A particle in a polyiamond of 22 triangles

·· ·· ·· ▲A ▼B ▲C ▼D ··
▲E ▼F ▲G ▼H ▲I ▼J ▲K ▼L
▼M ▲N ▼O ▲P ▼Q ▲R ▼S ··
·· ▼T ▲U ▼V ·· ·· ·· ··

These equilateral triangles of side 1 are joined along their common edges. Bound the lowest eigenvalue λ₁ of the continuum −∇² with hard walls. Which corners limit the accuracy?

Bounds are rounded outwards (lower ones down, upper ones up), and the tabulated levels μ are rounded down. Gaps come from the printed bounds.

The area is 11√3/2, so Faber–Krahn gives λ₁ ≥ 1.907. Along the three lattice directions, chord lengths ℓ are at most (4, 4, 3) in G, H, I, J, N, O, P and Q; (4, 3, 2) in A, B, C, E, F, K, M, R, S, T, U and V; (4, 2, 1) in D and L. Each chord costs at least π²/ℓ², |∇ψ|² is 2/3 of the three squared derivatives' sum, and no triangle has a smaller Σ1/ℓ² than the first, so λ₁ ≥ (2π²/3)(1/16 + 1/16 + 1/9) ≥ 1.553.

Crouzeix–Raviart functions are linear on each triangle and match only at edge midpoints. Their lowest level μ obeys μu = 16u − 4s, where s sums u over the other edges of an edge's two triangles. By Collatz–Wielandt, the largest s/u for any positive u on the 26 inner edges bounds μ from below:

edge | u | s | s/u ≤
AB | 19 | 42 + 24 = 66 | 3.474
AH | 42 | 19 + 60 + 67 = 146 | 3.477
BC | 24 | 19 + 20 + 44 = 83 | 3.459
CD | 20 | 24 + 44 = 68 | 3.400
CJ | 44 | 24 + 20 + 64 + 44 = 152 | 3.455
EF | 15 | 12 + 39 = 51 | 3.400
EM | 12 | 15 + 25 = 40 | 3.334
FG | 39 | 15 + 60 + 60 = 135 | 3.462
GH | 60 | 42 + 39 + 60 + 67 = 208 | 3.467
GO | 60 | 39 + 60 + 49 + 60 = 208 | 3.467
HI | 67 | 42 + 60 + 64 + 67 = 233 | 3.478
IJ | 64 | 44 + 67 + 67 + 44 = 222 | 3.469
IQ | 67 | 67 + 64 + 60 + 42 = 233 | 3.478
JK | 44 | 44 + 64 + 20 + 24 = 152 | 3.455
KL | 20 | 44 + 24 = 68 | 3.400
KS | 24 | 44 + 20 + 19 = 83 | 3.459
MN | 25 | 12 + 49 + 25 = 86 | 3.440
NO | 49 | 60 + 25 + 25 + 60 = 170 | 3.470
NT | 25 | 25 + 49 + 12 = 86 | 3.440
OP | 60 | 60 + 49 + 60 + 39 = 208 | 3.467
PQ | 60 | 67 + 60 + 39 + 42 = 208 | 3.467
PV | 39 | 60 + 60 + 15 = 135 | 3.462
QR | 42 | 67 + 60 + 19 = 146 | 3.477
RS | 19 | 24 + 42 = 66 | 3.474
TU | 12 | 25 + 15 = 40 | 3.334
UV | 15 | 39 + 12 = 51 | 3.400

So μ ≥ 16 − 4×233/67 = 140/67, from HI and IQ. Liu's bound 1/λ₁ ≤ 1/μ + (0.1893h)² allows for what such functions miss on triangles of side h. With h = 1 it gives λ₁ ≥ 1.943. From above, take a continuous piecewise linear ψ with these values on the lattice with h = 1/2, where dots lie on the wall:

                 ·   ·   ·   ·   ·
               ·   6   6   3   ·
     ·   ·   ·  10  13   9   ·   ·   ·
   ·   5  10  15  18  16   9   3   ·
 ·   5  12  17  20  18  13   6   ·
   ·   8  15  17  15  10   6   ·
     ·   8  12  10   ·   ·   ·
       ·   5   5   ·
         ·   ·   ·

With Σψ² = 4135 and Σψψ′ = 10472 over neighbouring pairs, λ₁ ≤ 32(12405 − 10472)/(12405 + 10472) ≤ 2.704. On finer meshes, the same two methods give:

h | edges | μ | lower | upper | gap/upper | time
1/2 | 118 | 2.3589 | 2.310 | 2.698 | 14% | 10 ms
1/4 | 500 | 2.442 | 2.428 | 2.554 | 4.9% | 20 ms
1/8 | 2056 | 2.4719 | 2.468 | 2.511 | 1.7% | 50 ms
1/16 | 8336 | 2.482 | 2.481 | 2.497 | 0.64% | 0.5 s (also bounding λ₂ to λ₅)

The finest mesh also proves λ₂ ≥ ρ = 4.45. For a normalized trial state u of energy Λ < ρ and a field σ with div σ = −Λu, let η² = ∫|σ − ∇u|². Lehmann–Goerisch gives 1/λ₁ ≤ 1/Λ + ρη²/(Λ²(ρ − Λ)).

degree | triangles | η² | lower | upper Λ | gap/upper | time
2 | 88 | 0.025 | 2.451 | 2.508 | 2.3% | 20 ms
4 | 88 | 0.0054 | 2.480 | 2.493 | 0.52% | 20 ms
2 | 164, graded | 0.004204 | 2.4835 | 2.493115 | 0.39% | 20 ms
4 | 240, graded | 2.7×10⁻⁵ | 2.489225 | 2.489287 | 0.0025% | 70 ms

At a corner of angle θ, ψ grows as r to the power 180°/θ. With degree 4 and no grading, the small triangles that touch singular corners hold these shares of η²:

corner shared by | angle | exponent | share
CDJKL | 300° | 3/5 | 55.9%
PQRV | 240° | 3/4 | 21.7%
AFGH | 240° | 3/4 | 21.7%
the other six together | – | – | 0.4%

The rest of the mesh holds 0.3%.